The ground-state spin of Mn₈Ni₂ as an octagonal bipyramid

Sites 1…8 are Mn²⁺ (s = 5/2); sites 9, 10 are Ni²⁺ (s = 1). H = Σ J Sᵢ·Sⱼ over 24 bonds (model values, cm⁻¹):
J = 8 on 1–9, 1–10, 2–9, 2–10, 3–9, 3–10, 4–9, 4–10, 5–9, 5–10, 6–9, 6–10, 7–9, 7–10, 8–9, 8–10
J = 4 on 1–2, 1–8, 2–3, 3–4, 4–5, 5–6, 6–7, 7–8
Without diagonalizing, which total spin from 0 to 22 has the least energy E(S)? M is the total Sᶻ.

Bounds are rounded outwards (lower ones down, upper ones up) unless marked “about”. Differences and the percentage come from the printed bounds.

Lieb–Mattis fails on the loop 1–2–9–1, with its 3 antiferromagnetic bonds. A best collinear state turns 2, 4, 6, 8 down and frustrates 1–9, 1–10, 3–9, 3–10, 5–9, 5–10, 7–9, 7–10, for an energy −520 + 2×160 = −200 and |M| = 2. Others tie with it at |M| = 0.

S(A) sums the spins on the sites A, and a ⊗ b → c gives the sizes of two spins and of their sum. In a coupled state Sᵢ acts as gᵢS(A) (projection theorem), with g = 1 at first. Joining A to B adds the energy K times the product S(A)·S(B), where K = Σ J gᵢgⱼ over the bonds between them:
  Align S(1,3,5,7) to 10: g = 1/4.
  Align S(2,4,6,8) to 10: g = 1/4.
  Align S(9,10) to 2: g = 1/2.
  S(1,3,5,7) with S(2,4,6,8), 10 ⊗ 10 → 7: product (56 − 110 − 110)/2 = −82, K = 8×4×(1/4)×(1/4) = 2, energy −164; g scales by 1/2 and 1/2.
  S(1…8) with S(9,10), 7 ⊗ 2 → 5: product (30 − 56 − 6)/2 = −16, K = 16×8×(1/8)×(1/2) = 8, energy −128.
So min E ≤ −164 − 128 = −292, with S = 5. A matrix-product state certifies E(5) ≤ −300.94. Any sector with a lower bound above that is out.

Split H − 24M into solvable pieces and their symmetry images, whose minima add up to a lower bound. M′ is a piece's own M:
  S(1,2,9)² − 6M′ is least at spin 2: 6 − 6×2 = −6 [16 images]
  4 S(9,10)·S(1…8) is least at 2 ⊗ 20 → 18: 4×(−42) = −168
Bonds in several pieces get their full J: 2×2 = 4 on 1–2; 4 + 2×2 = 8 on 1–9 (and bonds equivalent by symmetry). The pieces' fields total 4×6 = 24 on 1…8; 8×6 = 48 on 9, 10. The field in excess on single spins costs at most 2×24×1 = 48. Subtract the squares' s(s+1) terms, 312. The sum is −16×6 − 168 − 48 − 312 = −624, so at M = S, E(S) ≥ −624 + 24S. That reaches −300.94 at S ≈ 13.46, and excludes S ≥ 14.

A moment bound minimizes ⟨H⟩ requiring only ⟨O†O⟩ ≥ 0 for spin polynomials O of a given degree (at degree 3, scalars and vectors on connected sites), and that S² acts as S(S+1) in the moments used. Optimality adds two facts about a sector's lowest state: ⟨[H, Sᵢ·Sⱼ×Sₖ]⟩ = 0, and ⟨[O, [H, O]]⟩ ≥ 0 for O = Σ c Sᵢ·Sⱼ. Certified bounds on E(S) (costs are for S = 5), with a dash where one wasn't run:
S | multiplets | degree 1 (6 moments, <0.1 s) ≥ | degree 2 (76, <0.1 s) ≥ | + optimality (76, 0.4 s) ≥ | + degree 3 (494, 2 s) ≥ | trial ≤
0 | 22,266 | −336.01 | −274.92 | – | – | –
1 | 64,441 | −358.01 | −284.73 | – | – | –
2 | 99,945 | −371.57 | −292.44 | – | – | –
3 | 125,559 | −382.79 | −298.04 | – | – | –
4 | 139,609 | −391.90 | −301.54 | −301.09 | −299.92 | −299.71
5 | 142,101 | −398.96 | −302.96 | −302.51 | −301.18 | −300.94
6 | 134,541 | −403.99 | −302.31 | −301.86 | −300.38 | −300.13
7 | 119,496 | −407.00 | −299.61 | – | – | –
8 | 100,008 | −408.01 | −294.86 | – | – | –
9 | 79,029 | −407.00 | −288.08 | – | – | –
10 | 58,989 | −403.99 | −279.26 | – | – | –
11 | 41,553 | −398.98 | −268.42 | – | – | –
12 | 27,567 | −391.97 | −255.55 | – | – | –
13 | 17,165 | −382.95 | −240.66 | – | – | –
The spins not listed are already excluded.

Degree 1 removes none; degree 2 removes S = 0 to 3 and 7 to 13; optimality removes none; degree 3 removes S = 4 and 6. E(5) is enclosed to 0.24 cm⁻¹ (0.080% of 300.94). So the ground state has S = 5, and not the collinear 0 or 2. The lowest level of another spin lies between −300.38 + 300.94 = 0.56 and −300.13 + 301.18 = 1.05 cm⁻¹ higher. In H − hM, no higher spin crosses before h = 0.56 cm⁻¹, about 0.60 T at g = 2 (0.9337 cm⁻¹ per tesla).

Uncertified mean ⟨Sᶻᵢ⟩ at M = S = 5 in the last relaxation (trial state in brackets): 0.83 (0.83) on {1…8}, −0.83 (−0.83) on {9,10}. Over all sites they add up to M, apart from rounding.